Two-sided Dirac bounds for a muon bound to a uniformly charged Ge nucleus

In the continuum in three dimensions (ħ = c = 1, unit mass), the radial Dirac equations are G′ + κG/r = (1 + E − V)F and F′ − κF/r = (1 − E + V)G, with V = −0.234(3 − r²/7.29)/5.4 for r < 2.7 and −0.234/r beyond. This models a fixed nucleus with Z = 32, with rounded parameters and no other forces, and mc² is taken as 105.7 MeV. Bound the lowest level above −1 for κ = −3 (3d5/2), κ = 2 (3d3/2) and κ = −4 (4f7/2). Errors are relative to the binding energy 1 − E.

Bounds are rounded outwards (lower ones down, upper ones up). Errors come from the printed numbers; those marked "under" are worst cases, rounded up.

Eliminating F shows that Q = ∫[(G′ + κG/r)²/(1 + E − V) + (1 − E + V)G²] dr vanishes on an eigenfunction. Its denominator is positive for E > −1, as V ≤ 0. Completing the square with any guess y(r) for −F/G gives Q ≥ ∫(1 + y²)(L − E)G² dr, where L = V + (1 − y² + y′ − 2κy/r)/(1 + y²). So E ≥ inf L. Since Q falls as E rises, any G with Q < 0 at a trial energy under 1 puts a level below it (Talman's minimax). Averages are taken in G². From a simple start, and with coefficients from convex optimization, each step adds the term that does best and can be rounded and proved in interval arithmetic, with near ties going to the shorter formula. A few of the others, picked by rank, are compared with it, using unrounded and uncertified optima. The tables give L at a few radii, the lower bound's error, and the time to round and prove it. Errors are measured from the middle of a validated node count's interval.

Take κ = −3 (3d5/2). As V ≥ −0.234/r, E ≥ √(1 − (0.234/3)²) ≥ 0.9969533589 (0.000061%).
1. With y = 0.0390595, y′ + 6y/r = 0.234357/r and L ≥ 0.9969533587, tightest at r ≈ 2.7.
A node count gives 0.9969533607 < E < 0.9969533608.
step | L(10) | L(28) | L(43) | L(62) | L(90) | error | time
1 | 0.9969533589 | 0.9969533590 | 0.9969533590 | 0.9969533590 | 0.9969533590 | 0.000067% | 20 ms
G = r³ e^(−0.078r) has ⟨V⟩ ≈ −0.00608399831 and ⟨0.078²/(1.9969534 − V)⟩ ≈ 0.00303739271, whose sum is below −0.0030466, so E ≤ 0.9969534 (0.0013%). The Schrödinger equation gives about 0.99695800, rest mass included, which these bounds exclude even without the node count.

Take κ = 2 (3d3/2).
1. With y = −2.35/r + 0.036, y′ − 4y/r = 11.75/r² − 0.144/r and L ≥ 0.996848, tightest at r ≈ 35.
2. Adding r/(25 + r²) removes 98% of the error. That gain would be 97% as large with 1/(2 + r). With y = −2.33/r + 0.03898 − 0.1586r/(25 + r²), y′ − 4y/r = 11.65/r² − 0.15592/r + 0.793(15 + r²)/(25 + r²)² and L ≥ 0.9969425, tightest at r ≈ 45.
3. Adding r/(2 + r) removes 68% of the error. That gain would be 98% as large with e^(−0.1r). With y = −2.29/r − 0.03 − 0.0706r/(25 + r²) + 0.069096r/(2 + r), y′ − 4y/r = 11.45/r² + 0.12/r + 0.353(15 + r²)/(25 + r²)² − 0.138192(3 + 2r)/(2 + r)² and L ≥ 0.99694353, tightest at r ≈ 21 and 48.
A node count gives 0.9969440226 < E < 0.9969440227.
step | L(10) | L(28) | L(42) | L(62) | L(90) | error | time
1 | 0.999588 | 0.996881 | 0.996864 | 0.996953 | 0.997055 | 3.1% | 70 ms
2 | 0.9970158 | 0.9969441 | 0.9969426 | 0.9969435 | 0.9969464 | 0.050% | 0.3 s
3 | 0.9969969 | 0.99694368 | 0.99694357 | 0.99694364 | 0.99694408 | 0.016% | 0.3 s
G = r³ e^(−0.079r) has ⟨V⟩ ≈ −0.0061619982 and ⟨(5/r − 0.079)²/(1.99694415 − V)⟩ ≈ 0.0031061444, whose sum is below −0.00305585, so E ≤ 0.99694415 (0.0042%). G = r^2.98 e^(−0.0781r) has ⟨V⟩ ≈ −0.006132682624 and ⟨(4.98/r − 0.0781)²/(1.99694403 − V)⟩ ≈ 0.003076708678, whose sum is below −0.00305597, so E ≤ 0.99694403 (0.00024%).

Take κ = −4 (4f7/2). As V ≥ −0.234/r, E ≥ √(1 − (0.234/4)²) ≥ 0.998287408515 (under 5×10⁻⁶%).
1. With y = 0.0292751 − 0.000000033r/(2 + r), y′ + 8y/r = 0.2342008/r − 0.000000066(9 + 4r)/(2 + r)² and L ≥ 0.998287408496, tightest at r ≈ 55.
A node count gives 0.9982874085 < E < 0.9982874086.
step | L(30) | L(51) | L(74) | L(100) | error | time
1 | 0.998287408592 | 0.998287408497 | 0.998287408506 | 0.998287408526 | under 7×10⁻⁶% | 0.1 s
G = r⁴ e^(−0.059r) has ⟨V⟩ ≈ −0.00345150000 and ⟨0.059²/(1.99828749 − V)⟩ ≈ 0.00173898870, whose sum is below −0.00171251, so E ≤ 0.99828749 (0.0048%). G = r^3.99 e^(−0.0585r) has ⟨V⟩ ≈ −0.003430827067 and ⟨(0.01/r + 0.0585)²/(1.99828741 − V)⟩ ≈ 0.001718236799, whose sum is below −0.00171259, so E ≤ 0.99828741 (0.000085%).

Without the node counts, the best bounds above put E(2) − E(−3) between −0.001044 and −0.000986 MeV, which fixes the sign of this spin–orbit splitting, and E(−4) − E(2) between 0.141995 and 0.142049 MeV.